Raising a lower bound with T1 and T2 operators, a few at a time: 6 electrons in 5 orbitals of oxazole with its C1–H6 bond stretched to 1.40 Å

Oxazole (C₃H₃NO, SMILES c1cocn1, with its heavy atoms numbered from the left), with its C1–H6 bond stretched from 1.07 to 1.40 Å. Bond lengths in Å: C1–C2 1.36. We keep 6 electrons in 5 atom-centred combinations of RHF/6-31G orbitals, and freeze the other 30. They are 1 = sp(C1→C2), 2 = sp(C2→C1), 3 = sp(N), 4 = sp(C1→H6), 5 = s(H6).

Let a_p and b_p remove an up and a down electron from orbital p, and E_pq = a_p†a_q + b_p†b_q. Then H = Σ h_pq E_pq + ½ Σ (pq|rs) (E_pq E_rs − δ_qr E_ps) is defined by these rounded integrals, with h_pq = h_qp and (pq|rs) = (qp|rs) = (rs|pq). Any others are set to zero. That can drop small repulsion integrals, apart from their mean field, which we add to h. With that and the rounding, this H is only a model of the active space. Energies are in millihartree.
h11 = −2511, h22 = −2112, h33 = −2298, h44 = −2513, h55 = −1818, h12 = −624, h13 = 79, h14 = −60, h15 = −21, h23 = −9, h24 = −18, h25 = −44, h34 = −39, h35 = 6, h45 = −235
(11|11) = 842, (11|22) = 545, (11|33) = 287, (11|44) = 624, (11|55) = 316, (22|22) = 839, (22|33) = 225, (22|44) = 382, (22|55) = 231, (33|33) = 768, (33|44) = 287, (33|55) = 206, (44|44) = 770, (44|55) = 428, (55|55) = 748
(12|12) = 15, (13|13) = 2, (14|14) = 55, (15|15) = 4, (24|24) = 12, (34|34) = 2, (45|45) = 10
(11|12) = 24, (11|13) = 8, (11|14) = 5, (11|15) = 23, (11|23) = −7, (11|24) = −4, (11|25) = −4, (11|45) = −26, (22|12) = 24, (22|13) = 3, (22|14) = 2, (22|15) = 15, (22|23) = −10, (22|24) = −52, (22|25) = −8, (22|34) = 5, (22|45) = −9, (33|12) = −3, (33|13) = 5, (33|14) = −26, (33|15) = 5, (33|24) = 8, (33|34) = −7, (33|35) = 5, (33|45) = −4, (44|12) = −8, (44|13) = 7, (44|14) = 13, (44|15) = 5, (44|23) = −5, (44|24) = 33, (44|25) = −2, (44|34) = −12, (44|45) = −10, (55|12) = −3, (55|14) = 9, (55|15) = −16, (55|24) = 20, (55|25) = −3, (55|34) = −5, (55|35) = −3
(12|14) = 4, (12|24) = −5, (13|14) = 4, (14|15) = −6, (14|24) = −3, (14|45) = 3, (15|24) = −2, (15|45) = −2, (24|34) = −2

E₀ is the lowest energy of this finite-basis H for N↑ = 3 up and N↓ = 3 down electrons. Write u_p = a_p†a_p and d_p = b_p†b_p for the occupations. ⟨H⟩ is linear in the moments, the expectation values of normal-ordered products, which make up the reduced density matrices (RDMs). As H is real, we can take the state to be real, so that a product and its adjoint have the same moment. We also average every state over exchanging up and down, so that ⟨d1⟩ = ⟨u1⟩ and so on. Minimizing ⟨H⟩ over all values of the moments that meet a chosen set of necessary conditions is a semidefinite program, and gives a lower bound (the variational 2-RDM method, or bootstrap).

The N-representability conditions that we impose are:
- Sum rules: ⟨(N↑ − 3)X⟩ = ⟨(N↓ − 3)X⟩ = 0, where X is 1, a_p†a_q or b_p†b_q.
- The square O†O has ⟨O†O⟩ ≥ 0 for every real combination O of the operators in a chosen basis, so that their moment matrix ⟨A†B⟩ is positive semidefinite. It has a block for each way of changing N↑ and N↓, up to exchanging them: a†a (with b†b and 1), a†b, aa, ba, a†a†, a†b†, a and a†. Complete blocks give the P (pair), Q (hole pair) and G (particle–hole) conditions.

For a cubic operator O, the three-body terms cancel in the anticommutator {O†, O} = O†O + OO†, which we take as its square. So ⟨{O†, O}⟩ ≥ 0 is one more condition on the same moments (Erdahl). Cubic operators in the basis get blocks of their own, with entries ⟨{A†, B}⟩. The blocks are a†aa (with b†ba) and b†aa, which if complete give the T2 condition, and aaa and baa, which give T1. As in the T2′ condition, block a†aa can also take linear operators L′ and L″, through ⟨(O + L′)†(O + L′) + (O + L″)(O + L″)†⟩ ≥ 0.

This H is small enough to diagonalize, so we do that first. To make a trial state, we take the main kets of the exact lowest state, and optimize and round their amplitudes. This trial state, which we don't normalize, gives an upper bound. In its kets, pq creates the singlet pair a_p†b_q† + a_q†b_p†, and pp creates a_p†b_p†.
ψ = 1000|12 33 45⟩ + 889|22 33 45⟩ + 868|11 33 45⟩ + 865|12 33 44⟩ + 826|22 33 44⟩ + 713|11 33 44⟩ + 632|12 33 55⟩ + 595|11 33 55⟩ + 525|22 33 55⟩ + 110|11 23 45⟩ − 105|13 22 45⟩ − 95|12 35 44⟩ + 91|11 23 44⟩ − 91|13 22 44⟩ − 84|22 35 44⟩ − 76|11 35 44⟩ + 75|11 23 55⟩ − 66|13 22 55⟩ + 61|12 34 55⟩ + 52|11 34 55⟩ + 51|22 34 55⟩ − 37|25 33 44⟩ − 28|11 25 33⟩ − 24|11 22 33⟩ − 24|33 44 55⟩ + 18|14 25 33⟩ − 16|14 22 33⟩ − 10|15 33 44⟩ + 9|11 22 45⟩ − 8|14 33 55⟩ + 7|11 22 44⟩ − 7|11 25 44⟩ − 7|15 23 44⟩ + 6|11 22 55⟩ + 6|15 22 44⟩ + 6|24 33 55⟩ + 5|11 24 55⟩ + 5|15 22 33⟩ + 4|13 44 55⟩ − 4|14 22 55⟩ + 4|14 23 55⟩ − 3|11 22 34⟩
Its energy is U ≈ −9798.951, and its correlation energy, counted from the determinant of its most occupied natural orbitals, is 35. The orbitals hold 0.99, 1.02, 1.98, 1.12 and 0.89 electrons. By the gap we mean U minus the lower bound, and by a gain or loss a rise or fall of the lower bound. We also use E₀ to judge our progress and decide when to stop.

We start with every linear and quadratic operator in the basis. The bound is then −9799.565.

At each step we look for single operators or small groups that would rule out the current minimizer, and shortlist them, mainly by cheap estimates that use ψ. We try each candidate by solving again, and keep the one that raises the bound most per operator. Those that we show or work through are picked afterwards: the winner, and a sample that favours large gains and violations. Choices are made before rounding, and ties or very near ties are broken arbitrarily. Gains, losses and computed bounds follow from the rounded gaps, so a very small gain or loss shows as zero. Moments, matrix entries, weights and other diagnostics are each rounded from unrounded values, so they can disagree in the last digits, or show as zero when small. Numbers are computed in floating point unless they are called proved. Proved bounds are rounded outwards, and the windows between them come from the printed numbers, as do percentages. By the minimizer we mean the optimal moments, taken near their analytic centre if they aren't unique.

The dual solution is a certificate: it writes ⟨H⟩ as the bound plus nonnegative terms, such as weighted squares. A term's slack is its value in ψ, so the slacks add up to the gap and show where the bound, or ψ, falls short. In a tight certificate, an operator's square can therefore have a large weight only if the operator nearly annihilates ψ. A certificate's split into squares isn't unique, so squares that we quote in different places can come from different splits.

Step 1. The gap is 0.614. We try 13 candidates, and show 6.
Slack in each block or other part of the certificate, leaving out any that rounds to zero: a†a 0.40, a†b 0.11, ba 0.03, a†a† 0.01, a†b† 0.06.
Terms with most slack, taking at most one from each block: the square of u1 + d1 + 0.82 u2 + 0.82 d2 + … with weight 181 has 0.23; the square of a1†b1 + 0.44 a2†b2 − 0.34 a1†b2 + 0.31 a2†b1 + … with weight 540 has 0.08.
Gains from some candidates: b1†a5a4, b2†a5a4, b4†a5a1 and b4†a4a2 → 0.020; b1†a5a4, b2†a5a4, b4†a5a1, b4†a4a2 and b4†a5a4 → 0.028; b4†a4a3 and b4†a5a4 → 0.001; b4†a5a4 and b5†a5a3 → 0.000; b2a5a1, b1a4a2, b2a4a2, b4a5a4 and b5a5a4 → 0.050; b2a5a1, b1a4a2, b4a5a4 and b5a5a4 → 0.026.
A larger group can help where its members can't. So when progress is slow, we may also add many of a block's operators at once, and repeatedly drop those that the certificate needs least. Of the groups along the way that are small enough for one step (never over 14) and keep over 15% of the gain that the pruning starts with, we take the one that gains most per operator. Blocks that are hardly violated or lack fewer than four operators are left out. A dash means that the operators added gain too little to be worth pruning, or that pruning left no such group. In block a†aa the pruning starts from only 64 of the missing operators.
block | lowest eigenvalue if complete | missing operators | gain from all | group left by pruning | its gain | per operator
a†aa | −0.0015 | 185 | 0.601 | – | – | –
b†aa | −0.00068 | 50 | 0.578 | b1†a5a1, b1†a5a2, b2†a4a1, b2†a4a2, b4†a2a1, b4†a3a2, b4†a4a2, b4†a5a4, b5†a2a1, b5†a3a2, b5†a4a2, b5†a5a4 | 0.348 | 0.029
baa | −0.00068 | 50 | 0.566 | b4a2a1, b4a3a1, b1a4a2, b2a5a2, b4a5a4, b5a5a4 | 0.151 | 0.025
We keep b1†a5a1, b1†a5a2, b2†a4a1, b2†a4a2, b4†a2a1, b4†a3a2, b4†a4a2, b4†a5a4, b5†a2a1, b5†a3a2, b5†a4a2 and b5†a5a4.

In tables, O combines the new operators, and perhaps some already in the basis, so that its square has a negative average at the minimizer.

Step 2. The gap is 0.266. We try 29 candidates, and show 2.
add | O | ⟨{O†, O}⟩ | in ψ | gain
b1†a4a2, b2†a5a1, b3†a5a2 | b5†a2a1 − 0.11 b5†a3a2 − 0.09 b2†a4a2 + 0.08 b2†a5a1 − 0.01 b1†a4a2 + 0.001 b3†a5a2 | −0.000034 | 0.000082 | 0.054
b3†a5a2 | (no short one found with round coefficients and a sizeable violation) | – | – | 0.026
We keep b3†a5a2, which takes two electrons from sp(C2→C1) and s(H6) and puts one into sp(N).

Step 3. The gap is 0.240. We try 29 candidates, and show 5.
Slack by part: a†a 0.134, a†b 0.029, ba 0.015, a†a† 0.008, a†b† 0.029, b†aa 0.025.
add | O | ⟨{O†, O}⟩ | in ψ | gain
b1†a4a2, b2†a5a1 | b5†a2a1 + 0.13 b2†a5a1 − 0.11 b5†a3a2 − 0.09 b2†a4a2 + 0.06 b1†a5a2 − 0.01 b1†a4a2 | −0.000053 | 0.00014 | 0.028
b1†a5a3, b2†a5a1 | b5†a2a1 + 0.22 b2†a5a1 + 0.14 b1†a5a2 − 0.11 b5†a3a2 − 0.1 b2†a4a2 − 0.03 b1†a5a3 | −0.00011 | 0.00019 | 0.024
b2†a5a1, b2†a5a3 | b5†a2a1 + 0.2 b2†a5a1 + 0.13 b1†a5a2 − 0.11 b5†a3a2 − 0.09 b2†a4a2 + 0.02 b2†a5a3 | −0.000087 | 0.00018 | 0.023
b2†a5a1, b2†a5a4 | b5†a2a1 + 0.2 b2†a5a1 + 0.2 b2†a5a4 + 0.12 b1†a5a2 − 0.11 b5†a3a2 − 0.1 b2†a4a2 | −0.000093 | 0.00018 | 0.032
b4†a5a1 | (no short one found with round coefficients and a sizeable violation) | – | – | 0.020
We keep b4†a5a1, which takes two electrons from sp(C1→C2) and s(H6) and puts one into sp(C1→H6). The new certificate has b4†a5a1 in the square of b5†a2a1 − 0.52 b4†a2a1 + 0.43 b4†a5a4 + 0.17 b4†a5a1 + …, with weight 254, and its cross terms with b4†a5a1 supply 37 of the coefficient 44 of ⟨u5a1†a4⟩ in ⟨H⟩.

Step 4. The gap is 0.220. We try 29 candidates, and show 3.
add | O | ⟨{O†, O}⟩ | in ψ | gain
b1†a2a1 | (no short one found with round coefficients and a sizeable violation) | – | – | 0.015
b2†a5a1 | b5†a2a1 + 0.12 b2†a5a1 − 0.11 b5†a3a2 − 0.08 b2†a4a2 + 0.05 b1†a5a2 − 0.01 b1†a5a1 | −0.000039 | 0.00011 | 0.011
b2†a5a1, b2†a5a4 | b5†a2a1 + 0.2 b2†a5a4 + 0.19 b2†a5a1 + 0.12 b1†a5a2 − 0.11 b5†a3a2 − 0.09 b2†a4a2 | −0.000075 | 0.00016 | 0.024
We keep b1†a2a1, which takes two electrons from sp(C1→C2) and sp(C2→C1) and puts one into sp(C1→C2).

Step 5. The gap is 0.205. We try 30 candidates, and show 5.
Terms with most slack: the square of u4 + d4 − 0.7 a4†a5 − 0.7 b4†b5 + … with weight 145 has 0.043; the square of a1†b1 + 0.92 a2†b2 + 0.67 a3†b3 + 0.59 a3†b4 + … with weight 61 has 0.017.
add | O | ⟨{O†, O}⟩ | in ψ | gain
b1†a5a4, b2†a5a1 | b5†a2a1 − 0.2 b1†a5a4 + 0.2 b2†a5a1 + 0.14 b1†a5a2 − 0.11 b5†a3a2 − 0.08 b2†a4a2 | −0.000086 | 0.00016 | 0.013
b2†a5a1 | b5†a2a1 + 0.12 b2†a5a1 − 0.11 b5†a3a2 − 0.075 b2†a4a2 + 0.06 b1†a5a2 − 0.01 b1†a5a1 | −0.000038 | 0.00012 | 0.010
b2†a5a1, b2†a5a3 | b5†a2a1 + 0.19 b2†a5a1 + 0.13 b1†a5a2 − 0.11 b5†a3a2 − 0.08 b2†a4a2 + 0.02 b2†a5a3 | −0.000072 | 0.00017 | 0.017
b2†a5a3, b2†a5a4, b5†a5a1 | b2†a5a4 − 0.28 b5†a4a2 + 0.22 b4†a5a1 − 0.21 b4†a4a2 + 0.2 b5†a5a1 − 0.09 b2†a5a3 | −0.00017 | 0.00018 | 0.032
b5†a4a1 | (no short one found with round coefficients and a sizeable violation) | – | – | 0.013
We keep b5†a4a1, which takes two electrons from sp(C1→C2) and sp(C1→H6) and puts one into s(H6). The new certificate has b5†a4a1 in the square of b4†a5a1 − 0.78 b5†a2a1 + 0.69 b5†a4a1 − 0.31 b5†a5a4 + …, with weight 81, and its cross terms with b5†a4a1 supply −34 of the coefficient −64 of ⟨d5a1†a5⟩ in ⟨H⟩.

Step 6. The gap is 0.192. We try 29 candidates, and show 2.
add | O | ⟨{O†, O}⟩ | in ψ | gain
b4†a4a1, b4†a5a2 | (no short one found with round coefficients and a sizeable violation) | – | – | 0.040
b5†a5a2 | b4†a5a1 + 0.85 b5†a5a2 + 0.7 b5†a4a1 + 0.56 b4†a4a2 − 0.27 b5†a4a2 + 0.14 b3†a5a2 | −0.00023 | 0.00039 | 0.011
We keep b4†a4a1 and b4†a5a2. To see why b5†a4a2 and b4†a4a1 go together, note that b5†a4a2|22 33 44⟩ = −b4†a4a1|12 33 45⟩. These kets have amplitudes 826 and 1000 in ψ, so they cancel in b5†a4a2 + 0.83 b4†a4a1. Its square averages to 0.012 in ψ, against 0.20 for b5†a4a2 alone. The new certificate has b4†a4a1 in the square of b5†a4a2 + 0.63 b4†a5a2 + 0.37 b4†a4a1 + 0.21 b5†a4a1 + …, with weight 221, and its cross terms with b4†a4a1 supply −35 of the coefficient −104 of ⟨d1a4†a5⟩ in ⟨H⟩.

Step 7. The gap is 0.152. We try 29 candidates, and show 2.
add | O | ⟨{O†, O}⟩ | in ψ | gain
b1†a3a1 | b1†a2a1 − 0.12 b4†a5a2 − 0.11 b5†a4a2 − 0.107 b1†a3a1 + 0.02 b5†a4a1 − 0.01 b1†a5a2 | −0.000032 | 0.000085 | 0.023
b2†a3a2 | b1†a2a1 − 0.12 b4†a5a2 − 0.12 b5†a4a2 + 0.11 b2†a3a2 + 0.023 b5†a4a1 − 0.01 b1†a5a2 | −0.000032 | 0.000083 | 0.024
We keep b2†a3a2, which takes two electrons from sp(C2→C1) and sp(N) and puts one into sp(C2→C1). Note that b1†a2a1|13 22 45⟩ = b2†a3a2|12 33 45⟩. These kets have amplitudes −105 and 1000 in ψ, so they cancel in b1†a2a1 + 0.1 b2†a3a2. Its square averages to 0.00012 in ψ, against 0.0032 for b1†a2a1 alone. The new certificate has b2†a3a2 in the square of b1†a2a1 − 0.22 b5†a2a1 + 0.19 b5†a5a4 + 0.11 b2†a3a2 + 0.1 b4†a4a2 + …, with weight 341, and its cross terms with b2†a3a2 supply −7.1 of the coefficient −8 of ⟨a2†b4†b3a4⟩ in ⟨H⟩.

Step 8. The gap is 0.128. We try 29 candidates, and show 1.
Terms with most slack: the square of d1 + u1 + 0.77 b2†b1 + 0.77 a2†a1 + … with weight 211 has 0.023; the square of b4†a5a4 + 0.93 b5†a2a1 − 0.82 b4†a2a1 + 0.66 b4†a5a1 + … with weight 164 has 0.012.
add | O | ⟨{O†, O}⟩ | in ψ | gain
b5†a4a3 | (no short one found with round coefficients and a sizeable violation) | – | – | 0.016
We keep b5†a4a3, which takes two electrons from sp(N) and sp(C1→H6) and puts one into s(H6). Note that b5†a5a4|12 35 44⟩ = −b5†a4a3|12 33 44⟩. These kets have amplitudes −95 and 865 in ψ, so they cancel in b5†a5a4 − 0.11 b5†a4a3. Its square averages to 0.00024 in ψ, against 0.0029 for b5†a5a4 alone.

Step 9. The gap is 0.112. We try 29 candidates, and show 1.
Slack by part: a†a 0.043, a†b 0.011, ba 0.005, a†a† 0.004, a†b† 0.016, b†aa 0.033.
add | O | ⟨{O†, O}⟩ | in ψ | gain
b5†a5a1 | (no short one found with round coefficients and a sizeable violation) | – | – | 0.012
We keep b5†a5a1, which takes two electrons from sp(C1→C2) and s(H6) and puts one into s(H6).

Step 10. The gap is 0.100. We try 29 candidates, and show 1.
add | O | ⟨{O†, O}⟩ | in ψ | gain
b4†a3a1 | (no short one found with round coefficients and a sizeable violation) | – | – | 0.005
We keep b4†a3a1, which takes two electrons from sp(C1→C2) and sp(N) and puts one into sp(C1→H6).

Steps 11 to 14, showing only what we keep:
step | gap | add | O | ⟨{O†, O}⟩ | in ψ | gain
11 | 0.095 | b5†a5a2 | (no short one found with round coefficients and a sizeable violation) | – | – | 0.005
12 | 0.090 | b3†a5a1 | (no short one found with round coefficients and a sizeable violation) | – | – | 0.006
13 | 0.084 | b2†a2a1 | (no short one found with round coefficients and a sizeable violation) | – | – | 0.004
14 | 0.080 | b3†a2a1 | (no short one found with round coefficients and a sizeable violation) | – | – | 0.004

With 26 operators added, the bound is −9799.027 and the gap is 0.076. We stop here to keep the program small.

Gains from completing one block: a†aa → 0.063; b†aa → 0.040; aaa → 0.000; baa → 0.029.
Completing every cubic block would leave a gap of 0.013.

To see which of the first 13 choices still matter, we take each out of the final basis in turn:
operators | gain when added | loss if removed now
b1†a5a1, b1†a5a2, b2†a4a1, b2†a4a2, b4†a2a1, b4†a3a2, b4†a4a2, b4†a5a4, b5†a2a1, b5†a3a2, b5†a4a2, b5†a5a4 | 0.348 | 0.469
b3†a5a2 | 0.026 | 0.004
b4†a5a1 | 0.020 | 0.007
b1†a2a1 | 0.015 | 0.018
b5†a4a1 | 0.013 | 0.009
b4†a4a1, b4†a5a2 | 0.040 | 0.016
b2†a3a2 | 0.024 | 0.009
b5†a4a3 | 0.016 | 0.011
b5†a5a1 | 0.012 | 0.013
b4†a3a1 | 0.005 | 0.010
b5†a5a2 | 0.005 | 0.007
b3†a5a1 | 0.006 | 0.007
b2†a2a1 | 0.004 | 0.005

A cheaper search takes the candidate with the highest score per operator at each step, without trying the others. Let −v be the lowest eigenvalue that the candidate's block would have at the minimizer, and s the average in ψ of that eigenvector's square. From the same start, each score picks up to 13 operators, and stops sooner if it finds no candidate that fits. These are its picks, and the gap after each:
By the violation v: b2a5a1, b1a4a2, b4a5a4 and b5a5a4 → 0.588; b5a5a3 → 0.563; b1a4a1 → 0.520; b4a2a1, b5a2a1 and b2a5a2 → 0.435; b4a3a1 → 0.339; b2a4a1, b2a4a2 and b3a4a2 → 0.316.
By the relative violation v/(v + s): b4†a5a3 and b4†a5a4 → 0.609; b2†a5a2 → 0.570; b2†a4a1 → 0.562; b1†a5a1 → 0.553; b3†a5a3 → 0.513; b1†a2a1 and b2†a2a1 → 0.502; b2†a3a1 → 0.492; b5†a4a2 → 0.487; b4†a4a1 → 0.479; b4†a5a2 → 0.470; b5†a5a4 → 0.460.
By their product v²/(v + s): b2a5a1, b1a4a2, b4a5a4 and b5a5a4 → 0.588; b1a5a4 and b2a5a4 → 0.565; b1a5a1 and b2a4a2 → 0.531; b4a2a1 and b4a3a2 → 0.397; b5a5a3 → 0.346; b4a4a1 → 0.295; b2a5a3 → 0.284.
The search above, which also added many operators at once and pruned them, left 0.240 after 13 operators.

The sum-of-squares certificate for the conditions that we chose, rounded to rational numbers and verified in exact arithmetic, proves E₀ ≥ −9799.028. These are some of its main squares:
weight | operator | slack
371 | d1 + 0.83 b2†b1 − 0.79 b1†b2 − 0.7 d2 + … | 0.014
1161 | b5†a2a1 + 0.18 b4†a5a4 − 0.1 b4†a4a2 − 0.1 b5†a3a2 + … | 0.004
661 | b4†a2a1 − 0.19 b4†a5a4 + 0.19 b5†a5a1 − 0.16 b5†a4a2 + … | 0.004
308 | b5†a4a2 + 0.57 b4†a5a2 − 0.36 b4†a5a4 + 0.25 b5†a5a4 + … | 0.002
179 | b4†a5a1 + 0.63 b5†a4a1 + 0.57 b4†a5a4 + 0.4 b5†a5a2 + … | 0.004
176 | b5†a5a4 + 0.72 b2†a2a1 + 0.35 b4†a5a4 + 0.27 b5†a5a2 + … | 0.002
Note that b4†a5a2|12 33 55⟩ = −b5†a4a2|12 33 44⟩. These kets have amplitudes 632 and 865 in ψ, so they cancel in b4†a5a2 + 0.73 b5†a4a2. Its square averages to 0.025 in ψ, against 0.17 for b4†a5a2 alone.

With the trial state, we have proved −9799.028 ≤ E₀ ≤ −9798.950, a window of 0.078, or 0.22% of ψ's correlation energy. Our earlier diagonalization gave E₀ ≈ −9798.964, so the lower bound is off by 0.064 and the upper by 0.014.